A moment bootstrap for the Hubbard model on a chain with four-rings and five sites per cell at n = 1

Spin-½ electrons move on an infinite one-dimensional lattice with sites A, B, C, D and E in each cell. Each cell's bonds, with the far end's cell offset in brackets, are of two types:
  α: A–B, A–D, A–E, B–C, C–D, C–E
  β: A–C(1)
Coordination numbers are 4 for A and C, and 2 for B, D and E.

  H = −Σ_bonds t T_ij + Σ_sites (U/2) q_i²,

with T_ij = Σ_σ (c†_iσ c_jσ + h.c.) and q_i = n_i − 1. Here t = 1 and U = 6. There is n = 1 electron per site, and e is the ground-state energy per site. Which families of operators raise the lower bound on e most?

Bounds on e are rounded outwards (lower ones down, upper ones up). Gaps and percentages come from the rounded bounds.

For any operators O_a, the matrix ⟨O_a† O_b⟩ is positive semidefinite. The expectation values (moments) of a ground state averaged over the symmetries of H, particle–hole included, obey this. So the least energy of all symmetric moments that do, and that have the given density, is a lower bound, which a sum of squares certifies. Sites are named by position, so B1 is site B of cell 1. The equations of motion
  [c↑(A0), H] = 6(n↓(A0) − ½) c↑(A0) − [c↑(B0) + c↑(D0) + c↑(E0) + c↑(C1)],
  [c↑(B0), H] = −[c↑(A0) + c↑(C0)] + 6(n↓(B0) − ½) c↑(B0)
suggest which O to try.

Positive density matrices on single bonds, kept throughout, give e ≥ −1.6765. At that optimum the amplitudes g = ⟨c†_i↑ c_j↑⟩ around site A have Σg² = 4 × 0.4407² ≈ 0.777, above Pauli's limit ⟨n↑⟩(1 − ⟨n↑⟩) = 0.500 × 0.500 ≈ 0.250. Operators are taken from windows: those of radius 0 to 7, counted in bonds, around the site B0 hold 1, 3, 7, 13, 15, 17, 23 and 25 sites. Taking as O every c_i and c†_i in the largest window gives −1.0086. That optimum has Σg² = 3 × 0.203² + 0.207² ≈ 0.166. The site is empty, spin up, spin down or doubly occupied with probabilities 0.0224, 0.4776, 0.4776 and 0.0224, for which Cauchy–Schwarz allows 0.4776(√0.0224 + √0.0224)² ≈ 0.043, so no state has these moments. Adding b_iσ = (2n_i,−σ − 1)c_iσ gives −0.6241. With windows of radius 0, 1, 2, 3, 5 and 7 this bound is −1.6765, −1.1343, −0.6423, −0.6269, −0.6242 and −0.6241.

Upper bounds come from trial states. Uncorrelated sites, filled at random so as to minimize just the on-site terms, have energy 0. A Hartree–Fock state in a doubled cell (local spins up to 0.46, hardly any net spin) gives e ≤ −0.4219. Matrix-product states of bond dimension 16, 40 and 100 give e ≤ −0.4748, −0.4768 and −0.4772. A gap is the distance from a lower bound to −0.4772, relative to the energy 0.4772 gained over the uncorrelated sites.

Each round now tries every remaining family and keeps the best. One-site operators fill the window of radius 4, and the others that of radius 3, which has 14 bonds. Here a pair i, j is a bond; a triple i, j, k is any three connected sites; l is two bonds from i; S is the spin. Adjoints and all spin components are included. The 4-site ρ is the density matrix of the sites A0 B0 D0 C1. A ground state also has ⟨[H, O]⟩ = 0, which is tried for number-conserving O of low degree whose equation needs no new moments. Trials above a size limit were skipped. Each entry is the rise of the rounded lower bound, in percent of the distance 0.1469 from −0.6241 to the upper bound, and 0 stands for anything under 0.05.
family | new moments at first | round 1 | round 2 | round 3 | round 4 | round 5 | round 6
{n_i, n_i², S_i, c†_i c_j} | 112 | 0 | 0 | 0 | 0.1 | 0 | 0
{c_i c_i, c_i c_j} | 41 | 0 | 0 | 0 | 0 | 0 | 0
q_i c_j | 82 | 10.4 | 0.6 | 0.5 | kept | kept | kept
S_i c_j | 98 | 72.8 | kept | kept | kept | kept | kept
c†_i c_j c_j | 81 | 2.9 | 0.5 | 0.2 | 0.7 | 0.7 | 0.8
c†_i c_j c_k | 718 | 14.2 | 10.9 | not tried | not tried | not tried | not tried
c†_i c_l | 94 | 0 | 0 | 0 | 0 | 0 | 0
q_i c_l | 113 | 8.0 | 0.3 | 0.3 | 2.3 | kept | kept
S_i c_l | 149 | 43.2 | 11.8 | kept | kept | kept | kept
4-site ρ | 256 | 45.4 | 9.2 | 0.5 | 1.1 | 0.7 | kept
⟨[H, O]⟩ = 0 | 0 | 0 | 0.1 | 0.1 | 0.2 | 0.1 | 0.1
Once q_i c_j is in, the gain from q_i c_l grows from 0.3% to 2.3%. Once q_i c_j is in, the gain from 4-site ρ grows from 0.5% to 1.1%. Most of what 4-site ρ offered in round 1 is also supplied by S_i c_j. Most of what S_i c_l offered in round 1 is also supplied by S_i c_j.

In the ladder each row adds to those above it. The last columns are some uncertified means at one optimum. Sums and limits use their unrounded values.
added | moments | largest matrix | seconds for this solve alone | lower bound | gap | q_i² on A and C | q_i² on B, D and E | T_ij on α | S_i·S_j on α | S_i·S_j on β | Σg² | its Cauchy–Schwarz limit
bonds only | 14 | 4 | <0.1 | −1.6765 | 251% | 0.264 | 0.264 | 1.763 | −0.552 | −0.552 | 0.777 | 0.194
c_i | 27 | 25 | <0.1 | −1.0086 | 111% | 0.045 | 0.043 | 0.812 | −0.716 | −0.716 | 0.166 | 0.043
b_i | 62 | 50 | <0.1 | −0.6241 | 31% | 0.155 | 0.075 | 0.668 | −0.507 | −0.431 | 0.116 | 0.131
S_i c_j | 160 | 78 | <0.1 | −0.5171 | 8.4% | 0.162 | 0.087 | 0.602 | −0.290 | −0.308 | 0.101 | 0.136
S_i c_l | 366 | 122 | 0.6 | −0.4998 | 4.7% | 0.162 | 0.086 | 0.590 | −0.272 | −0.270 | 0.096 | 0.136
q_i c_j | 510 | 150 | 1 | −0.4990 | 4.6% | 0.162 | 0.086 | 0.589 | −0.272 | −0.270 | 0.096 | 0.136
q_i c_l | 732 | 194 | 2 | −0.4956 | 3.9% | 0.161 | 0.085 | 0.587 | −0.281 | −0.263 | 0.094 | 0.135
4-site ρ | 953 | 194 | 3 | −0.4946 | 3.6% | 0.161 | 0.085 | 0.587 | −0.280 | −0.271 | 0.094 | 0.135
c†_i c_j c_j | 1143 | 222 | 5 | −0.4934 | 3.4% | 0.160 | 0.085 | 0.586 | −0.283 | −0.271 | 0.093 | 0.135
A spin with four neighbours has Σ_j S_i·S_j ≥ −1.5. In the row 'b_i', site A holds a spin with probability 0.845, which allows −1.268, yet the sum is −1.954. The later rows respect this to 0.01 at that site.

From the bound −0.4934 after round 6, leaving out c_i costs 0.1029; b_i costs 0.0854; S_i c_j costs 0.0268; S_i c_l costs 0.0041; q_i c_j costs 0.0029; q_i c_l costs 0.0017; 4-site ρ costs 0.0012; c†_i c_j c_j costs 0.0012.

The gap 0.0162 of the best bound splits among the terms of H by the difference of their uncertified means:
term | coefficient per site | mean in the bound | in the best trial state | part of the gap
q_i² on A and C | 1.2 | 0.16029 | 0.15332 | −0.00836
q_i² on B, D and E | 1.8 | 0.08513 | 0.08313 | −0.00360
T_ij on α bonds | −1.2 | 0.58602 | 0.57982 | 0.00744
T_ij on β bonds | −0.2 | 0.67879 | 0.57535 | 0.02069
These approximate parts add up to 0.01617.

Result: −0.4934 ≤ e ≤ −0.4772, a gap of 3.4%. The best mean-field energy found, −0.4219, is too high by 0.0553 to 0.0715.